Bazley's bounds for a two-electron quantum dot

Two electrons in ℝ² have H = ½(p₁² + p₂² + r₁² + r₂²) + V in oscillator units, with V = 0.8/r at distance r. In effective atomic units that is ω = 25/16. E is the lowest level with relative angular momentum 4 (a singlet) and an unexcited centre of mass.

Bounds are rounded outwards (lower ones down, upper ones up). Gaps and other percentages come from the printed numbers.

Write the state as f(r) times the free r⁴ exp(−r²/4). On f, H = 6 + K + V, and means ⟨…⟩ have the weight r⁹ exp(−r²/2). Here Krᵏ = k rᵏ − k(k + 8) rᵏ⁻², so Kr² = −20 + 2r² and Kr⁴ = −48r² + 4r⁴. ⟨Krᵏ⟩ = 0 and ⟨r⟩ = μ = (315/128)√(π/2) ≈ 3.084328 give ⟨r⁻¹⟩ = (1/9)μ, ⟨r²⟩ = 10, ⟨r³⟩ = 11μ, ⟨r⁴⟩ = 120, ⟨r⁵⟩ = 143μ, ⟨r⁶⟩ = 1680, ⟨r⁷⟩ = 2145μ, ⟨r⁸⟩ = 26880 and ⟨r⁹⟩ = 36465μ.

K has eigenfunctions f₀ = 1, f₁ = 1 − (1/10)r² and f₂ = 1 − (1/5)r² + (1/120)r⁴, at 0, 2 and 4, and ⟨f₁²⟩ = ⟨1 − (1/5)r² + (1/100)r⁴⟩ = 1 − 2 + 6/5 = 1/5 and ⟨f₂²⟩ = ⟨1 − (2/5)r² + (17/300)r⁴ − (1/300)r⁶ + (1/14400)r⁸⟩ = 1 − 4 + 34/5 − 28/5 + 28/15 = 1/15. If P projects on the first n, Schwarz's inequality gives Bazley's V ≥ P(PV⁻¹P)⁻¹P. K plus this smaller operator is an n × n matrix with all other levels untouched, so its levels are lower bounds. V⁻¹ = r/0.8 needs
⟨f₀|r|f₀⟩ = ⟨r⟩ = μ
⟨f₀|r|f₁⟩ = ⟨r − (1/10)r³⟩ = μ − (11/10)μ = −(1/10)μ
⟨f₁|r|f₁⟩ = ⟨r − (1/5)r³ + (1/100)r⁵⟩ = μ − (11/5)μ + (143/100)μ = (23/100)μ
⟨f₀|r|f₂⟩ = ⟨r − (1/5)r³ + (1/120)r⁵⟩ = μ − (11/5)μ + (143/120)μ = −(1/120)μ
⟨f₁|r|f₂⟩ = ⟨r − (3/10)r³ + (17/600)r⁵ − (1/1200)r⁷⟩ = μ − (33/10)μ + (2431/600)μ − (143/80)μ = −(43/1200)μ
⟨f₂|r|f₂⟩ = ⟨r − (2/5)r³ + (17/300)r⁵ − (1/300)r⁷ + (1/14400)r⁹⟩ = μ − (22/5)μ + (2431/300)μ − (143/20)μ + (2431/960)μ = (137/1600)μ.
Normalized, V⁻¹ ≈ [[3.855, −0.8621, −0.1244], [−0.8621, 4.434, −1.196], [−0.1244, −1.196, 4.952]], which is inverted before rounding.
n = 1 gives the level 0.8/(μ) ≈ 0.259 < 2, so E − 6 ≥ 0.259.
For n = 2, inverting and adding K gives [[0.271, 0.053], [0.053, 2.236]], with lowest eigenvalue 1.2535 − √(0.9825² + 0.053²) ≈ 0.270 < 4, so E − 6 ≥ 0.269.
For n = 3, inverting and adding K gives [[0.273, 0.059, 0.021], [0.059, 2.254, 0.063], [0.021, 0.063, 4.218]], with lowest eigenvalue 0.271 < 6, so E − 6 ≥ 0.271.

From above, ⟨1/r − (1/10)r⟩ = (1/9)μ − (1/10)μ = (1/90)μ and ⟨1/r − (1/5)r + (1/100)r³⟩ = (1/9)μ − (1/5)μ + (11/100)μ = (19/900)μ give the Ritz matrix [[0.274, 0.061], [0.061, 2.260]], with lowest eigenvalue 1.267 − √(0.993² + 0.061²) ≈ 0.272. Here are the bounds on E − 6, with gaps relative to V's shift of this level, about 0.272.
n | lower | upper | gap
1 | 0.259 | 0.275 | 5.9%
2 | 0.2697 | 0.2723 | 0.96%
4 | 0.27179 | 0.27210 | 0.11%
8 | 0.272060 | 0.272086 | 0.0096%
16 | 0.2720837 | 0.2720854 | 0.00063%
32 | 0.272085244 | 0.272085334 | 3.3×10⁻⁵%
The last step divides the gap by 0.00063/(3.3×10⁻⁵) ≈ 19 ≈ 2^4.2, and 98% of the rest is the lower bound's, measured from the middle of the final enclosure. Even functions miss the cusp f′(0)/f(0) = 4/45. Inner projections and Rayleigh–Ritz on 6 powers of r, odd ones included (20 ms), give 0.27208533189 ≤ E − 6 ≤ 0.27208533236. Altogether 6.27208533189 ≤ E ≤ 6.27208533236.